Two-sided bounds on the ionization energies of SiF₂

SiF₂ lies in the yz plane, with z pointing from Si along the bisector of its two equal bonds. It has Si–F = 1.63 Å and ∠FSiF = 100°. Ĥ is the Coulomb Hamiltonian of 14 electrons (18 more are frozen) in 10 orbitals: 6a₁² 4b₂² 7a₁² 2b₁² 1a₂² 5b₂² 8a₁² of Hartree–Fock (RHF) in cc-pVDZ, and the 3 virtual combinations closest to the STO-3G space. Its rounded integrals define a finite-basis problem, not the continuum one. Energies are in eV, with totals counted from E(RHF) = −487.895 Eh. The Fock levels are 6a₁ −21.34 (76% on F), 4b₂ −19.21 (89% on F), 7a₁ −18.67 (94% on F), 2b₁ −18.32 (90% on F), 1a₂ −17.52 (100% on F), 5b₂ −17.18 (100% on F), 8a₁ −11.20 (83% on Si), 3b₁ 3.60 (91% on Si), 6b₂ 9.92 (82% on Si) and 9a₁ 11.34 (76% on Si). Percentages are uncertified weights of orbitals on sets of like atoms and, below, of vectors in excitations i → a of the RHF determinant (only the largest are listed).

ψ is the lowest of 1294 ¹A₁ states (in C₂v). Bound the vertical ionization energies I₁ ≤ I₂ ≤ …, counted within each symmetry, to ²A₁, ²B₂ and ²A₂ states of SiF₂⁺ in the same orbitals, with trial spaces of up to n + 1 holes and n particles (1h, 2h1p, …) and sharp floors under higher levels. Bounds are rounded outwards. Widths are taken from the printed bounds; other table entries, intermediate steps and diagnostics use unrounded values.

As exceptions, the intervals for I + ε and comparisons between bounds come from the printed numbers. In the tables, the Ritz value θ₁ is an upper bound, and so is rounded up.

A converged Temple bound fixes ψ's energy at −1.1719. Counted from there, Ritz values θ_j are upper bounds on I_j. Let W be the Gram matrix of their residuals, with W₁₁ = σ₁². Let β_m be level m + 1, rounded down after an untimed diagonalization and proved by a Cholesky factorization, so that I_(m+1) ≥ β_m. If θ_m < β_m, the eigenvalues of the m×m matrix θ_j δ_jk − W_jk/√((β_m − θ_j)(β_m − θ_k)) are lower bounds on I₁ to I_m (Lehmann; Temple for m = 1).

²A₁ has 3498 states, beginning with 94% 8a₁ hole, 84% 7a₁ hole, 75% 6a₁ hole and 75% 2b₁ 8a₁ → 3b₁, and β₁ = 16.57, β₂ = 19.35 and β₃ = 21.26. The bare 8a₁ hole has θ = 11.205 + 1.172, and 32% of its variance is from 2h1p terms; its largest part is 6.5% 6a₁ 4b₂ 8a₁ → 6b₂ 9a₁. At 3h2p, θ₁ = 10.952, θ₂ = 16.715, W₁₁ = 4.335, W₂₂ = 8.199 and |W₁₂| = 0.3021. Temple gives I₁ ≥ 10.952 − 4.335/(16.57 − 10.952) ≈ 10.18. For m = 2 the diagonal is 10.952 − 4.335/8.398 = 10.44 and 16.715 − 8.199/2.635 = 13.60, and the coupling 0.3021/√(8.398×2.635) = 0.0642, so I₁ ≥ 10.43 and I₂ ≥ 13.60.
space | size | ms | θ₁ | σ₁ | I₁ ≥ (m = 1) | I₁ ≥ (m = 2) | I₁ ≥ (m = 3) | I₂ without β₁ | I₃ without β₂
1h | 3 | 36 | 12.38 | 6.85 | 1.19 | – | – | ≤ 19.84 | ≤ 22.52
2h1p | 42 | 38 | 11.84 | 6.35 | 3.31 | −4.81 | −28.92 | [7.04, 17.70] | [7.85, 20.52]
3h2p | 325 | 56 | 10.96 | 2.08 | 10.18 | 10.43 | 10.53 | [14.66, 16.72] | [15.19, 19.52]
4h3p | 1202 | 410 | 10.901 | 0.797 | 10.788 | 10.825 | 10.839 | [16.35, 16.59] | [18.78, 19.38]
5h4p | 2482 | 3400 | 10.8937 | 0.188 | 10.8874 | 10.8895 | 10.8902 | [16.560, 16.575] | [19.333, 19.360]
6h5p | 3296 | 7700 | 10.8935 | 0.0248 | 10.8933 | 10.8933 | 10.8933 | [16.5740, 16.5744] | [19.3585, 19.3593]
At 4h3p, m = 3 is 1.8 times as tight as Temple. At 2h1p, m = 3 is 4.8 times looser than Temple.

²B₂ has 3488 states, beginning with 87% 5b₂ hole, 84% 4b₂ hole, 81% 1a₂ 8a₁ → 3b₁ and 45% 8a₁² → 6b₂, and β₁ = 17.36, β₂ = 20.15 and β₃ = 22.85. The bare 5b₂ hole has θ = 17.179 + 1.172, and 59% of its variance is from 2h1p terms; its largest part is 8.0% 7a₁ 1a₂ → 3b₁. At 3h2p, Temple gives I₁ ≥ 15.371 − 2.759²/(17.36 − 15.371) ≈ 11.54.
space | size | ms | θ₁ | σ₁ | I₁ ≥ (m = 1) | I₁ ≥ (m = 2) | I₁ ≥ (m = 3) | I₂ without β₁
1h | 2 | 23 | 18.36 | 9.86 | – | – | – | ≤ 20.38
2h1p | 41 | 36 | 16.30 | 5.89 | −16.11 | −2.26 | −83.37 | [10.59, 18.45]
3h2p | 321 | 40 | 15.38 | 2.76 | 11.54 | 13.77 | 12.11 | [14.92, 17.49]
4h3p | 1198 | 230 | 15.27 | 0.992 | 14.79 | 15.06 | 15.13 | [17.20, 17.39]
5h4p | 2472 | 3800 | 15.2484 | 0.249 | 15.2189 | 15.2356 | 15.2401 | [17.3585, 17.3671]
6h5p | 3286 | 8600 | 15.2478 | 0.0354 | 15.2472 | 15.2475 | 15.2476 | [17.3664, 17.3667]
At 5h4p, m = 3 is 3.6 times as tight as Temple.

²A₂ has 3432 states, beginning with 87% 1a₂ hole, 90% 5b₂ 8a₁ → 3b₁, 89% 4b₂ 8a₁ → 3b₁ and 86% 5b₂ 8a₁ → 3b₁, and β₁ = 19.36, β₂ = 21.84 and β₃ = 22.84. The bare 1a₂ hole has θ = 17.516 + 1.172, and 58% of its variance is from 2h1p terms; its largest part is 12% 2b₁ 1a₂ → 3b₁. At 2h1p, Temple gives I₁ ≥ 16.689 − 5.935²/(19.36 − 16.689) ≈ 3.50.
space | size | ms | θ₁ | σ₁ | I₁ ≥ (m = 1) | I₁ ≥ (m = 2) | I₁ ≥ (m = 3)
1h | 1 | 16 | 18.69 | 9.64 | −120 | – | –
2h1p | 35 | 39 | 16.69 | 5.93 | 3.50 | −113 | –
3h2p | 310 | 56 | 15.76 | 2.82 | 13.55 | 11.08 | −6.85
4h3p | 1178 | 300 | 15.64 | 0.998 | 15.36 | 15.47 | 15.49
5h4p | 2442 | 3900 | 15.6207 | 0.256 | 15.6031 | 15.6101 | 15.6115
6h5p | 3242 | 9500 | 15.6201 | 0.0373 | 15.6197 | 15.6198 | 15.6199
At 5h4p, m = 3 is 1.9 times as tight as Temple. At 3h2p, m = 3 is 10 times looser than Temple.

The best bounds, including those from β, compare with Koopmans' theorem (ε is the Fock level, as rounded) as follows, for the distinct tabulated levels enclosed to within 2 eV:
state | largest part | I | width/I | Koopmans' −ε | I + ε
1 ²A₁ | 94% 8a₁ hole | [10.8933, 10.8935] | 0.0018% | 11.20 | [−0.3067, −0.3065]
1 ²B₂ | 87% 5b₂ hole | [15.2476, 15.2478] | 0.0013% | 17.18 | [−1.9324, −1.9322]
1 ²A₂ | 87% 1a₂ hole | [15.6199, 15.6201] | 0.0013% | 17.52 | [−1.9001, −1.8999]
2 ²A₁ | 84% 7a₁ hole | [16.5740, 16.5744] | 0.0024% | 18.67 | [−2.0960, −2.0956]
2 ²B₂ | 84% 4b₂ hole | [17.3664, 17.3667] | 0.0017% | 19.21 | [−1.8436, −1.8433]
3 ²A₁ | 75% 6a₁ hole | [19.3585, 19.3593] | 0.0041% | 21.34 | [−1.9815, −1.9807]